Bounds on the lowest ²B₃u and ⁴B₃u levels of He₂H₃⁴⁺ (centred square, R = 1.5 bohr)

Three electrons move in the continuum around fixed nuclei: He(1), H(2), He(2) and H(3) go round a square, at a distance R from H(1) at its centre, where R = 1.5. In atomic units Ĥ = h₁ + h₂ + h₃ + 1/r₁₂ + 1/r₁₃ + 1/r₂₃, with h = −∇²/2 − 1/r_H(1) − 2/r_He(1) − 1/r_H(2) − 2/r_He(2) − 1/r_H(3). Energies omit the nuclear repulsion, 2·1/1.5 + 2·2/1.5 + 4·2/2.121 + 1/3 + 4/3 ≈ 9.438. The point group is D2h, with H(1) at (0, 0, 0), He(1) at (1.50, 0, 0) and H(2) at (0, 1.50, 0) and the others placed by symmetry. In each of the sectors ²B₃u (transforming like x) and ⁴B₃u, the levels are E₀ ≤ E₁ ≤ …, with each multiplet counted once. Enclose E₀.

Bounds are rounded outwards (lower ones and ρ down, upper ones up). Percentage gaps come from the printed numbers.

The simplest bound unites the centres. With the hydrogen-like g_A = −∇²/2 − 7/r_A, h = (1/7)g_H(1) + (2/7)g_He(1) + (1/7)g_H(2) + (2/7)g_He(2) + (1/7)g_H(3), so dropping the repulsion and filling each g's shells gives at least −55.125 for doublets (1s² 2s) and −36.75 for quartets (1s 2s 2p). The states of h below −1.16 are counted by the eigenvalues above 1 of its Birman–Schwinger kernel. Expanding that in 1925 Sturmians, with a bound on the rest, shows that eigenvalue number 28 is at most 0.999, so there are only 27: 7×ag + 5×b₃u + 4×b₂u + 4×b₁u + 2×b₁g + 2×b₂g + 2×b₃g + au. Gaussian orbitals |i⟩ approximate those, and 2×b₃u + 2×b₂u + b₁u + 3×ag + b₁g + b₂g + b₃g more allow for correlation. Bounds on their residuals prove h ≥ Σ eᵢ|i⟩⟨i| − 1.16(1 − P), where P projects on all 38. These are the main ones used below, with their radius about the centre of charge, their mean inverse distance from each kind of centre (which shows where they sit) and their e:

orbital | √⟨r²⟩ | ⟨1/r_H(1)⟩ | ⟨1/r_He(1)⟩ | ⟨1/r_H(2)⟩ | e
1ag | 1.33 | 1.06 | 0.95 | 0.59 | −4.635
1b₃u | 1.60 | 0.71 | 1.21 | 0.49 | −4.281
2ag | 1.54 | 1.01 | 0.95 | 0.62 | −3.448
1b₂u | 1.64 | 0.73 | 0.52 | 0.86 | −3.271
1b₁u | 1.7 | 0.72 | 0.54 | 0.51 | −2.771
3ag | 2.0 | 0.83 | 0.48 | 0.76 | −2.579
1b₂g | 2.1 | 0.55 | 0.56 | 0.43 | −2.211
4ag | 2.4 | 0.50 | 0.45 | 0.46 | −2.029
2b₃u | 2.7 | 0.53 | 0.53 | 0.39 | −1.973
5ag | 3.2 | 0.48 | 0.45 | 0.34 | −1.666

Without repulsion a configuration has its bare energy, the sum of its e. Bazley's projection restores part of the repulsion: by Cauchy–Schwarz, 1/r₁₂ is at least the operator that is (Q r₁₂ Q)⁻¹ on a set Q of orbital pairs and 0 elsewhere. One use of it is to split Ĥ into pairs, as half the sum of hᵢ + hⱼ + 2/rᵢⱼ. Each term is then above −8.077 (³B₃u) as a triplet and −8.143 (¹Ag) as a singlet. That gives (3/4)(−8.077 − 8.143) ≥ −12.165 for doublets, which have on average 3/2 pairs of each kind, and (3/2)(−8.077) ≥ −12.116 for quartets, whose three pairs are all triplets. With the three projected repulsions kept together, a state with an electron outside P is only known to lie above the other two electrons' bound plus that electron's −1.16. That is a ceiling on the bounds, at −8.632 − 1.16 = −9.792 for doublets and −8.484 − 1.16 = −9.644 for quartets. With all pairs in Q, the sectors with the lowest bounds are:

sector | lowest configuration | bare | configurations | E₀ ≥
²B₃u | (1ag)² 1b₃u | −4.635 − 4.635 − 4.281 = −13.551 | 2431 | −11.741
²Ag | 1ag (1b₃u)² | −4.635 − 4.281 − 4.281 = −13.197 | 2514 | −11.401
²B₂u | (1ag)² 1b₂u | −4.635 − 4.635 − 3.271 = −12.541 | 2366 | −10.868
²B₁g | 1ag 1b₃u 1b₂u | −4.635 − 4.281 − 3.271 = −12.187 | 2283 | −10.693
²B₁u | (1ag)² 1b₁u | −4.635 − 4.635 − 2.771 = −12.041 | 2281 | −10.390
⁴B₃u | 1ag 1b₃u 2ag | −4.635 − 4.281 − 3.448 = −12.364 | 1086 | −10.880
⁴B₁g | 1ag 1b₃u 1b₂u | −4.635 − 4.281 − 3.271 = −12.187 | 1086 | −10.764
⁴B₂g | 1ag 1b₃u 1b₁u | −4.635 − 4.281 − 2.771 = −11.687 | 1044 | −10.272
⁴B₂u | 1ag 2ag 1b₂u | −4.635 − 3.448 − 3.271 = −11.354 | 1072 | −9.902
⁴B₁u | 1ag 1b₃u 1b₂g | −4.635 − 4.281 − 2.211 = −11.127 | 1048 | −9.789

The next bare energies in ²B₃u are 1ag 1b₃u 2ag at −12.364, 1ag 1b₃u 3ag at −11.495 and (1ag)² 2b₃u at −11.243. The next bare energies in ⁴B₃u are 1ag 1b₃u 3ag at −11.495, 1ag 1b₃u 4ag at −10.945 and 1ag 1b₃u 5ag at −10.582. With Q limited to pairs of the lowest orbitals (32 s in all), the ceiling and the first two levels' bounds are:

orbitals | ²B₃u ceiling | E₀ ≥ | E₁ ≥ | ⁴B₃u ceiling | E₀ ≥ | E₁ ≥
2 | −9.830 | −11.963 | −11.885 | −9.674 | −11.963 | −11.094
3 | −9.824 | −11.837 | −11.078 | −9.658 | −11.078 | −10.976
4 | −9.820 | −11.832 | −11.078 | −9.658 | −11.078 | −10.976
6 | −9.806 | −11.817 | −10.701 | −9.654 | −10.971 | −10.524
9 | −9.804 | −11.808 | −10.697 | −9.653 | −10.968 | −10.210
13 | −9.804 | −11.791 | −10.627 | −9.649 | −10.924 | −10.187
27 | −9.799 | −11.777 | −10.607 | −9.647 | −10.910 | −10.168
32 | −9.797 | −11.765 | −10.567 | −9.647 | −10.893 | −10.161
38 | −9.792 | −11.741 | −10.545 | −9.644 | −10.880 | −10.145

For a normalized ψ of K symmetrized correlated Gaussians, λ = ⟨Ĥ⟩ is an upper bound and r = (Ĥ − λ)ψ is the residual. If λ < ρ ≤ E₁, then (Ĥ − E₀)(Ĥ − ρ) ≥ 0, which gives Temple's E₀ ≥ λ − ‖r‖²/(ρ − λ). Even with half its kinetic energy, h is certified to stay above −7.6. So with T the electrons' kinetic energy and any s > 0, Ĥ + c ≥ (T + s)/2 for c = 22.8 + s/2. Dividing the product by Ĥ + c discounts the residual's short wavelengths, and gives the weighted bound E₀ ≥ λ − μ(ρ + c)/(ρ − λ) for a certified μ ≥ 2⟨r|(T + s)⁻¹|r⟩. Both norms are rounded up far enough to cover the rounding of λ.

²B₃u has ρ = −10.545, s = 5 and c = 25.3:

K | λ | ‖r‖² | μ | Temple's bound | weighted bound | seconds
2 | −11.312 | 8.76 | 0.337 | −22.8 | −17.795 | 0.1
4 | −11.489 | 8.81 | 0.231 | −20.83 | −15.100 | 0.3
8 | −11.573 | 6.62 | 0.118 | −18.02 | −13.267 | 0.7
16 | −11.621 | 4.34 | 0.0488 | −15.66 | −12.291 | 2.1
32 | −11.642 | 3.16 | 0.0168 | −14.53 | −11.868 | 6.9
64 | −11.6485 | 1.74 | 0.00506 | −13.23 | −11.7162 | 32
128 | −11.6505 | 0.794 | 0.00130 | −12.369 | −11.6679 | 120

In the last row ρ − λ = 1.1055, so the weighted bound subtracts 0.00130·14.755/1.1055 ≤ 0.0174.

⁴B₃u has ρ = −10.145, s = 5 and c = 25.3:

K | λ | ‖r‖² | μ | Temple's bound | weighted bound | seconds
2 | −10.618 | 10.5 | 0.255 | −32.9 | −18.789 | 0.2
4 | −10.711 | 6.97 | 0.120 | −23.1 | −13.925 | 0.4
8 | −10.766 | 5.16 | 0.0587 | −19.08 | −12.199 | 1.1
16 | −10.796 | 3.44 | 0.0250 | −16.09 | −11.378 | 3.6
32 | −10.807 | 2.12 | 0.00813 | −14.01 | −10.994 | 10
64 | −10.8107 | 1.28 | 0.00194 | −12.74 | −10.8549 | 41
128 | −10.8115 | 0.634 | 0.000496 | −11.763 | −10.8228 | 150

In the last row ρ − λ = 0.6665, so the weighted bound subtracts 0.000496·15.155/0.6665 ≤ 0.0113.

Here are the lower bounds together. In brackets is each one's gap to the best upper bound, relative to the ionization energy (the ion's ground energy, from a separate trial function, less this level's upper bound: −8.595 + 11.650 = 3.055 for ²B₃u) and the mean electron repulsion (1.462 for ⁴B₃u).

method | ²B₃u | ⁴B₃u
united centres | −55.125 (1423%) | −36.75 (1774%)
bare | −13.551 (62%) | −12.364 (106%)
pairs | −12.165 (17%) | −12.116 (89%)
Bazley, 38 orbitals | −11.741 (3.0%) | −10.880 (4.7%)
Temple | −12.369 (24%) | −11.763 (65%)
weighted | −11.6679 (0.57%) | −10.8228 (0.77%)
E₀ ∈ | [−11.6679, −11.6505] | [−10.8228, −10.8115]

⁴B₃u − ²B₃u is in [0.8277, 0.8564], and the first row whose bound on ⁴B₃u proves that order is "Bazley, 38 orbitals". Adding at least 9.437 for the centres puts ²B₃u above −2.231, at least 2.616 above separated ground-state He + He⁺ + H⁺ + H⁺ + H⁺ (at most −(2 − 5/16)² − 2 ≤ −4.847, by a screened 1s² trial function). Adding at least 9.437 for the centres puts ⁴B₃u above −1.386, at least 3.114 above separated ground-state He⁺ + He⁺ + H + H⁺ + H⁺ (−2 − 2 − 1/2 = −4.5). The lowest doublet is ²B₃u, as the same methods give ²Ag ≥ −11.401, ²B₂u ≥ −10.868, ²B₁g ≥ −10.693 and at least −10.390 in every other sector. The lowest quartet is ⁴B₃u, as the same methods give ⁴B₁g ≥ −10.764, ⁴B₂g ≥ −10.272, ⁴B₂u ≥ −9.902 and at least −9.789 in every other sector. The last trial functions have these means, which are not bounds (Σ runs over the electrons or their pairs, and equivalent centres are averaged):

state | kinetic energy | r₁₂ | Σ1/rᵢⱼ | Σ1/r_H(1) | Σ1/r_He(1) | Σ1/r_H(2)
²B₃u | 4.696 | 2.21 | 1.733 | 2.661 | 3.031 | 1.648
⁴B₃u | 5.936 | 2.38 | 1.462 | 2.625 | 3.051 | 1.690